Lowest level of a quantum-well structure with 200 meV barriers

In this cross-section the outer rectangles reach to infinity. The inner columns are 3, 3 and 8 nm wide, and the inner rows, from the top, 5, 5 and 3 nm high.

  1   [2]  [3]   4    5
  6   [7]  [8]  [9] [10]
 11  [12]  13  [14]  15
[16] [17] [18] [19]  20
 21   22   23   24   25

Brackets mark the well material, with V = 0 and effective mass m = 0.1. Elsewhere V = 200 meV and m = 0.1. Bound the lowest level E of −∇·c∇ + V in the plane, where c = (38.1/m) meV·nm², and its binding energy below the continuum of the quantum wells. Where is the coarse lower bound's slack?

Bounds, including those on the binding energy, are rounded outwards (lower ones down, upper ones up). Gaps and binding energies come from the printed bounds.

In meV and nm, c = 381.0 throughout. Motion along any one column or row costs at least that line's one-dimensional lowest level ε.

line | well widths | ε ≥
column 1, 6, 11, 16, 21 | 3 nm | 101.9
column 2, 7, 12, 17, 22 | unbounded | 0
column 3, 8, 13, 18, 23 | unbounded and 3 nm | 0
column 4, 9, 14, 19, 24 | 13 nm | 15
column 5, 10, 15, 20, 25 | 5 nm | 59.9
row 1, 2, 3, 4, 5 | 6 nm | 47.6
row 6, 7, 8, 9, 10 | unbounded | 0
row 11, 12, 13, 14, 15 | 3 nm and 8 nm | 31.7
row 16, 17, 18, 19, 20 | unbounded | 0
row 21, 22, 23, 24, 25 | no well | 200

The outermost lines put the continuum's edge between 47.646 and 47.647. With ε as the potential along the other axis, and c throughout, the adiabatic bound is E ≥ 19.0 by columns and 24.3 by rows. Hard walls around an 8×13 nm rectangle give E ≤ 381.0×233π²/10816 ≤ 81.1, too high to show binding.

Hersch's method gives each shared border its own number p, and adds p∫ψ² over that border to the energy on one side and −p∫ψ² on the other, which changes nothing in total. Each rectangle then separates into intervals with these Robin coefficients at their ends (c∂ψ/∂n + pψ = 0), and E is at least the lowest rectangle's level. The table gives each interval's two coefficients and its ground state, with rounded constants and coordinates measured within the rectangle, and adds up the exact levels, each rounded down.

rectangle | x ends: ground state | y ends: ground state | level ≥
1 | (open, −250): exp(0.656x) | (−20, open): exp(−0.0525y) | 200 − 164.1 − 1.1 = 34.8
2 | (250, −20): sin(0.319x + 0.45) | (−30, open): exp(−0.0787y) | 38.6 − 2.4 = 36.2
3 | (20, 140): cos(0.331x − 0.16) | (−50, open): exp(−0.131y) | 41.8 − 6.6 = 35.2
4 | (−140, 10): cosh(0.369(8−x) + 0.071) | (−205, open): exp(−0.538y) | 200 − 52.0 − 110.4 = 37.6
5 | (−10, open): exp(−0.0262x) | (−250, open): exp(−0.656y) | 200 − 0.3 − 164.1 = 35.6
6 | (open, −260): exp(0.682x) | (65, 20): cos(0.196y − 0.72) | 200 − 177.5 + 14.6 = 37.1
7 | (260, −60): sin(0.209x + 0.30) | (90, 30): cos(0.227y − 0.80) | 16.7 + 19.7 = 36.4
8 | (60, −25): cos(0.136x − 0.86) | (130, 50): cos(0.270y − 0.90) | 7.0 + 27.8 = 34.8
9 | (25, 75): cos(0.160x − 0.39) | (15, 205): sin(0.256(5−y) + 0.44) | 9.7 + 24.9 = 34.6
10 | (−75, open): exp(−0.197x) | (130, 250): sin(0.364(5−y) + 0.51) | −14.8 + 50.3 = 35.5
11 | (open, −230): exp(0.604x) | (−40, −65): cosh(0.253y − 0.44) | 200 − 138.9 − 24.4 = 36.7
12 | (230, 40): cos(0.409x − 0.98) | (5, −90): cosh(0.268y + 0.049) | 63.7 − 27.3 = 36.4
13 | (−40, −180): cosh(0.533x − 0.20) | (−60, −130): cosh(0.380y − 0.44) | 200 − 108.5 − 55.1 = 36.4
14 | (180, 210): sin(0.271(8−x) + 0.46) | (70, −15): cos(0.132y − 0.95) | 27.9 + 6.6 = 34.5
15 | (−210, open): exp(−0.551x) | (45, −130): cosh(0.351y + 0.35) | 200 − 115.8 − 47.1 = 37.1
16 | (open, −105): exp(0.276x) | (230, 40): cos(0.409y − 0.98) | −29.0 + 63.7 = 34.7
17 | (105, −70): sinh(0.135x + 0.54) | (225, −5): sin(0.338y + 0.52) | −7.0 + 43.4 = 36.4
18 | (70, −110): cosh(0.313x + 0.67) | (245, 60): cos(0.439y − 0.97) | −37.3 + 73.3 = 36.0
19 | (110, 260): sin(0.257(8−x) + 0.36) | (260, −70): sin(0.165y + 0.24) | 25.1 + 10.3 = 35.4
20 | (−260, open): exp(−0.682x) | (180, −45): sin(0.214y + 0.42) | 200 − 177.5 + 17.3 = 39.8
21 | (open, −90): exp(0.236x) | (open, −230): exp(0.604y) | 200 − 21.3 − 138.9 = 39.8
22 | (90, −100): cosh(0.269x + 1.4) | (open, −225): exp(0.591y) | 200 − 27.7 − 132.9 = 39.4
23 | (100, −60): sinh(0.0757x + 0.30) | (open, −245): exp(0.643y) | 200 − 2.2 − 157.6 = 40.2
24 | (60, 170): sin(0.218(8−x) + 0.45) | (open, −260): exp(0.682y) | 200 + 18.0 − 177.5 = 40.5
25 | (−170, open): exp(−0.446x) | (open, −180): exp(0.472y) | 200 − 75.9 − 85.1 = 39.0

Hence E ≥ 34.5, set by rectangle 14. Subdividing tightens this. Each row below uses the optimal p on its grid for the lower bound, and Rayleigh–Ritz with piecewise biquadratic functions for the upper one. Those end in exponential tails.

parts per inner side | per open side | numbers p | lower | upper | gap/binding | time
1 | 1 | 40 | 35.05 | 40.01 | 45% | 6 ms
2 | 2 | 180 | 36.09 | 36.99 | 8.2% | 20 ms
4 | 4 | 760 | 36.50 | 36.70 | 1.8% | 50 ms
8 | 8 | 3120 | 36.635 | 36.684 | 0.45% | 0.3 s
16 | 17 | 13284 | 36.670 | 36.683 | 0.12% | 1.8 s

It binds by 10.963 to 10.977 meV (the table divides by the first), where the adiabatic bound allows 23.4 and the certificate 13.2.

With undivided rectangles, the best p makes all 25 levels equal, and their Lagrange multipliers act as probabilities. On the best trial state the 25 inequalities have a total slack of 36.683 − 35.05 ≈ 1.6. The shares, uncertified, are:

rectangle | multiplier | trial probability | slack
14 | 30.6% | 32.9% | 8.6%
9 | 31.1% | 32.8% | 21.9%
8 | 8.9% | 8.2% | 14.4%
19 | 4.8% | 5.5% | 1.6%
10 | 4.6% | 4.2% | 4.9%
3 | 5.8% | 3.4% | 6.1%
7 | 3.1% | 3.1% | 0.6%
2 | 4.3% | 2.4% | 2.4%
13 | 1.6% | 2.0% | 3.7%
4 | 1.5% | 1.6% | 24.0%
15 | 1.0% | 1.1% | 8.1%
12 | 0.7% | 0.8% | 0.8%
18 | 0.6% | 0.6% | 0.8%
5 | 0.2% | 0.2% | 1.2%
the other eleven together | 1.2% | 1.2% | 0.9%